Ground-state bootstrap of a soft mode with two components

On the whole of ℝ², with ħ = 1, H = ½(p_x² + p_y²) + V and
  V = 0.5(x² + y²) + 0.1(x² + y²)² − 0.5x²y² + 0.25(x² + y²)³ − 0.5xy.
Bound the ground energy E₀ on both sides.

Bounds, including derived ones, are rounded outwards (lower ones down, upper ones up). Widths and growth factors come from the printed numbers, and keep two significant digits.

Expanded, V = 0.25x⁶ + 0.75x⁴y² + 0.75x²y⁴ + 0.25y⁶ + 0.1x⁴ − 0.3x²y² + 0.1y⁴ + 0.5x² − 0.5xy + 0.5y². The ground state is invariant under (x, y) → (−x, −y) and (x, y) → (y, x). The partial derivatives of V are
  V_x = 1.5x⁵ + 3x³y² + 1.5xy⁴ + 0.4x³ − 0.6xy² + x − 0.5y
  V_y = 1.5x⁴y + 3x²y³ + 1.5y⁵ − 0.6x²y + 0.4y³ − 0.5x + y
Stationarity, ⟨[H, O]⟩ = 0, gives
  O = xp_x: ⟨p_x²⟩ = 1.5⟨x⁶⟩ + 3⟨x⁴y²⟩ + 1.5⟨x²y⁴⟩ + 0.4⟨x⁴⟩ − 0.6⟨x²y²⟩ + ⟨x²⟩ − 0.5⟨xy⟩
So E₀ = ⟨ε⟩, with ε = x⁶ + 3x⁴y² + 3x²y⁴ + y⁶ + 0.3x⁴ − 0.9x²y² + 0.3y⁴ + x² − xy + y².

Every state has ⟨O†O⟩ ≥ 0, and the ground state also has ⟨O†[H, O]⟩ ≥ 0, as O cannot lower its energy. For O = ∂_x + W, with a polynomial W, these are ⟨P⟩ ≥ 0 and ⟨N⟩ ≥ 0, where
  P = xV_x + W² − W_x, N = ½V_xx − 2WV_x + 0.5|∇W|², and likewise in the other variables.

From below:
  O = ∂_x + 1.37x − 0.178y + 0.383x³ + 0.021x²y + 0.237xy² + 0.059y³: P₁ = 1.646689x⁶ + 0.016086x⁵y + 3.181983x⁴y² + 0.055148x³y³ + 1.558647x²y⁴ + 0.027966xy⁵ + 0.003481y⁶ + 1.44942x⁴ − 0.078808x³y + 0.041904x²y² + 0.077288xy³ − 0.021004y⁴ + 1.7279x² − 1.02972xy − 0.205316y² − 1.37
  O = ∂_y − 0.178x + 1.37y + 0.059x³ + 0.237x²y + 0.021xy² + 0.383y³: P₂ = 0.003481x⁶ + 0.027966x⁵y + 1.558647x⁴y² + 0.055148x³y³ + 3.181983x²y⁴ + 0.016086xy⁵ + 1.646689y⁶ − 0.021004x⁴ + 0.077288x³y + 0.041904x²y² − 0.078808xy³ + 1.44942y⁴ − 0.205316x² − 1.02972xy + 1.7279y² − 1.37
  ε − 0.5P₁ − 0.5P₂ = 0.174915x⁶ − 0.022026x⁵y + 0.629685x⁴y² − 0.055148x³y³ + 0.629685x²y⁴ − 0.022026xy⁵ + 0.174915y⁶ − 0.414208x⁴ + 0.00076x³y − 0.941904x²y² + 0.00076xy³ − 0.414208y⁴ + 0.238708x² + 0.02972xy + 0.238708y² + 1.37
This equals 1.36 + Σ vᵀGv, where the positive pivots of G's Gaussian elimination show that it is a sum of squares:
  v = (y², x², 1), G = [0.005792, 0.005648, −0.006796; 0.005648, 0.005792, −0.006796; −0.006796, −0.006796, 0.01], pivots ≈ 0.0058, 2.8×10⁻⁴, 0.0019
  v = (y³, xy², x²y, x³, y, x), G = [0.174915, −0.011013, 0.1984, 0.00803, −0.21, −0.011; −0.011013, 0.232885, −0.035604, 0.1984, 0.01138, −0.2383; 0.1984, −0.035604, 0.232885, −0.011013, −0.2383, 0.01138; 0.00803, 0.1984, −0.011013, 0.174915, −0.011, −0.21; −0.21, 0.01138, −0.2383, −0.011, 0.2523, 0.01486; −0.011, −0.2383, 0.01138, −0.21, 0.01486, 0.2523], pivots ≈ 0.17, 0.23, 0.0055, 0.0041, 1.4×10⁻⁴, 1.4×10⁻⁴
Hence E₀ ≥ 1.36.

From above:
  O = ∂_x + 2.4x − 0.1y − 0.2x²y + 0.2y³: N₃ = 0.6x⁷y + 0.6x⁵y³ − 0.6x³y⁵ − 0.6xy⁷ − 7.2x⁶ + 0.46x⁵y − 14.4x⁴y² + 0.2x³y³ − 7.2x²y⁴ + 0.54xy⁵ + 1.85x⁴ + 0.48x³y + 7.14x²y² − 0.52xy³ + 1.13y⁴ − 4.18x² + 1.64xy − 0.46y² + 3.385
  O = ∂_y − 0.1x + 2.4y + 0.2x³ − 0.2xy²: N₄ = −0.6x⁷y − 0.6x⁵y³ + 0.6x³y⁵ + 0.6xy⁷ + 0.54x⁵y − 7.2x⁴y² + 0.2x³y³ − 14.4x²y⁴ + 0.46xy⁵ − 7.2y⁶ + 1.13x⁴ − 0.52x³y + 7.14x²y² + 0.48xy³ + 1.85y⁴ − 0.46x² + 1.64xy − 4.18y² + 3.385
  −ε − 0.25N₃ − 0.25N₄ = 0.8x⁶ − 0.25x⁵y + 2.4x⁴y² − 0.1x³y³ + 2.4x²y⁴ − 0.25xy⁵ + 0.8y⁶ − 1.045x⁴ + 0.01x³y − 2.67x²y² + 0.01xy³ − 1.045y⁴ + 0.16x² + 0.18xy + 0.16y² − 1.6925
This equals −1.98 + Σ vᵀGv:
  v = (y², x², 1), G = [0.395, 0.285, −0.305; 0.285, 0.395, −0.305; −0.305, −0.305, 0.2875], pivots ≈ 0.40, 0.19, 0.014
  v = (y³, xy², x²y, x³, y, x), G = [0.8, −0.125, 0.64, 0.08, −0.72, −0.07; −0.125, 1.12, −0.13, 0.64, 0.075, −0.81; 0.64, −0.13, 1.12, −0.125, −0.81, 0.08; 0.08, 0.64, −0.125, 0.8, −0.075, −0.72; −0.72, 0.075, −0.81, −0.075, 0.77, 0.09; −0.07, −0.81, 0.08, −0.72, 0.09, 0.77], pivots ≈ 0.80, 1.1, 0.61, 0.36, 0.024, 0.012
Hence E₀ ≤ 1.98.

Give weight 1 to x and y and weight 3 to each momentum. Both conditions, for all O up to a total weight, and stationarity, for products of two such O, form a semidefinite program in the moments. Its least and greatest ⟨H⟩ bound E₀, and its duals are checked exactly. The width between the bounds is relative to the zero-point energy, E₀ − min V ≈ 1.41.

constraints | free moments | lower | upper | width | seconds
⟨V⟩ with position moments only | 9 | −0.0001 | none | — | 0.03
weight 3, without ⟨O†[H, O]⟩ ≥ 0 | 9 | 1.366 | none | — | 0.03
weight 3 (12 operators) | 12 | 1.366 | 1.71 | 0.24 | 0.08
weight 4 (21 operators) | 21 | 1.397 | 1.4232 | 0.019 | 0.1
weight 5 (33 operators) | 31 | 1.41279 | 1.41427 | 0.0010 | 0.2
weight 6 (51 operators) | 42 | 1.413362 | 1.413420 | 4.1×10⁻⁵ | 0.4
weight 7 (75 operators) | 57 | 1.41338351 | 1.41338357 | 4.3×10⁻⁸ | 1

Trial states give E₀ ≤ 1.424 (Hartree product) and E₀ ≤ 1.41338354 (44 oscillator states a variable). The bootstrap's upper bound passes the first at weight 4.

With constraints left out at weight 5, each bound's distance from the opposite end of the best interval, [1.41338351, 1.41338354], grows by the factor in brackets:

restriction | lower | upper
momenta appear in no product | 1.4086 (×8.1) | 1.67 (×290)
no O above weight 3 mixes variables | 1.397 (×28) | 1.487 (×83)
⟨O†O⟩ only without momenta | 0.98 (×730) | 1.491 (×88)
⟨O†[H, O]⟩ ≥ 0 only to weight 4, stationarity kept | 1.41279 (×1.0) | 1.4212 (×8.8)
⟨O†O⟩ only to weight 4 | 1.399 (×24) | 1.4231 (×11)

The same constraints bound other means. The further columns are uncertified.

mean of | certified at weight 5 | a loose optimum at weight 3, without ⟨O†[H, O]⟩ ≥ 0 | Hartree product state
x² | [0.28009, 0.28103] | 0.2851 | 0.28
xy | [0.01861, 0.01936] | 0.018 | 0 within 10⁻⁴
x⁴ | [0.21302, 0.21396] | 0.2412 | 0.21
p_x² | [0.9186, 0.9200] | 0.88 | 0.92

The loose optimum has ⟨x⁴⟩/⟨x²⟩² = 2.97, while the true ratio is in [2.697, 2.728]. The variance of x is at least 0.28, so the dipole sum rule makes its polarizability at least 4 × 0.28² ≥ 0.313. The harmonic approximation min V + ½Σω, with min V ≈ 0 and ω ≈ 0.71, 1.22, gives 0.965, which is provably too low.